O(6) quantum rotors on the square tube

Each site of the infinite square tube (four legs, joined by a ring of rungs at every step) has a unit vector n with 6 components, whose squared angular momentum L² has levels l(l + 4). A site has 2 leg bonds and 2 rung bonds.
H = ½ Σ L_i² − 8 Σ_leg n_i·n_j − 8 Σ_rung n_i·n_j.
Bound the ground-state energy per site, e.

Bounds are rounded outwards (lower ones down, upper ones up). Gaps come from the printed bounds.

Write the coupling as −16n·γn, where the matrix γ has 1/4 on leg bonds and 1/4 on rung bonds. Then −1 ≤ γ ≤ 1, and dropping L² gives e ≥ −16. Next give each bond the share |γ_ij| of its ends' kinetic energy. Its ground state is rotation invariant, and there it is |γ_ij| times the pendulum L² − 32 cos θ, with cos θ = n_i·n_j, which is tridiagonal on the zonal harmonics C_l, since cos θ C_l = ((l + 4)C_(l+1) + l C_(l−1))/(2l + 4). Its off-diagonal entries are negative, so putting any positive numbers in place of the C_l bounds it by the least ratio of a row's value to its C_l. Successive ratios C_l/C_(l−1) = 0.5, 0.387, 0.305, 0.245, 0.202, 0.215, 1, 1, … give at least −16. The shares add up to ½ per site, so e ≥ −8.000.

Completing a square gives L_i² ≥ div F_i − F_i² for any tangent field F_i. For a matrix B = b(γ), let F_i be the part of (Bn)_i tangent to the sphere, and s = n_i·(Bn)_i. Then L_i² ≥ 5(B_ii − s) + s² − (Bn)_i², and s² − 5s ≥ −25/4. What is left of H is a quadratic form in unit vectors, which its extreme eigenvalue bounds, so
e ≥ (5/2) tr b − 25/8 − ½ max(b² + 32γ),
with the trace taken per site and the maximum over −1 ≤ γ ≤ 1. Closed walks, with steps u = 1/4 and v = 1/4, give tr γ² = 2u² + 2v² = 1/4, tr γ⁴ = 6u⁴ + 24u²v² + 8v⁴ = 19/128 and tr γ⁶ = 20u⁶ + 180u⁴v² + 240u²v⁴ + 32v⁶ = 59/512, while tr γ = tr γ³ = tr γ⁵ = 0.
b = 4.82 − 3.32γ has tr b = 4.82 and b² + 32γ = 23.2324 − 0.0048γ + 11.0224γ² ≤ 34.26, so e ≥ −8.205.
b = 5.64 − 3.31γ − 1.59γ² has tr b = 5.2425 and b² + 32γ = 31.8096 − 5.3368γ − 6.9791γ² + 10.5258γ³ + 2.5281γ⁴ ≤ 32.554, so e ≥ −6.296.
b = 5.68 − 2.82γ − 1.42γ² − 0.93γ³ has tr b = 5.325 and b² + 32γ = 32.2624 − 0.0352γ − 8.1788γ² − 2.556γ³ + 7.2616γ⁴ + 2.6412γ⁵ + 0.8649γ⁶ ≤ 32.263, so e ≥ −5.944.
The spherical model's b = √(32 − 32γ) has tr b ≥ 5.4012 by Gauss quadrature, so e ≥ −5.622, which is the spin-wave energy less 25/8.

From above, independent rotors with |ψ|² = exp(κ cos θ) have ⟨cos θ⟩ = m(κ) = I₃(κ)/I₂(κ) and energy (5/8)κm − 16m². At κ = 8.9, m = 0.74555 and e ≤ −4.746. If |ψ|² is the distribution of the directions of correlated Gaussian vectors, the bound is only −4.423.

The table collects the lower bounds, by the degree of b. Gaps to −4.746 are relative to the best trial state's |e|, 4.746.
method | e ≥ | gap | seconds
single bonds | −8.000 | 69% | –
degree 1 | −8.205 | 73% | 0.003
degree 2 | −6.296 | 33% | 0.005
degree 3 | −5.944 | 25% | 0.007
degree 5 | −5.726 | 21% | 0.01
degree 8 | −5.668 | 19% | 0.05
square root | −5.622 | 18% | 0.1
So −5.622 ≤ e ≤ −4.746. Second-order perturbation theory gives −(64 + 64)/30 ≈ −4.267, above a trial state. Spin waves give −16 + 5/2 × 5.401 ≈ −2.50, above a trial state.

With N components, the coupling scaled as N(N − 1), and the better lower bound's gap relative to the size of the upper bound:
N | factor | e ≥ (bonds) | e ≥ (square root) | e ≤ | state | gap
2 | 1/15 | −0.586 | −0.495 | −0.396 | product | 25%
3 | 0.2 | −1.674 | −1.285 | −1.061 | product | 21%
5 | 2/3 | −5.39 | −3.85 | −3.23 | product | 19%
9 | 2.4 | −18.94 | −12.93 | −11.04 | Gaussian | 17%
16 | 8 | −62.34 | −41.55 | −38.06 | Gaussian | 9.2%
32 | 496/15 | −255.80 | −167.78 | −160.59 | Gaussian | 4.5%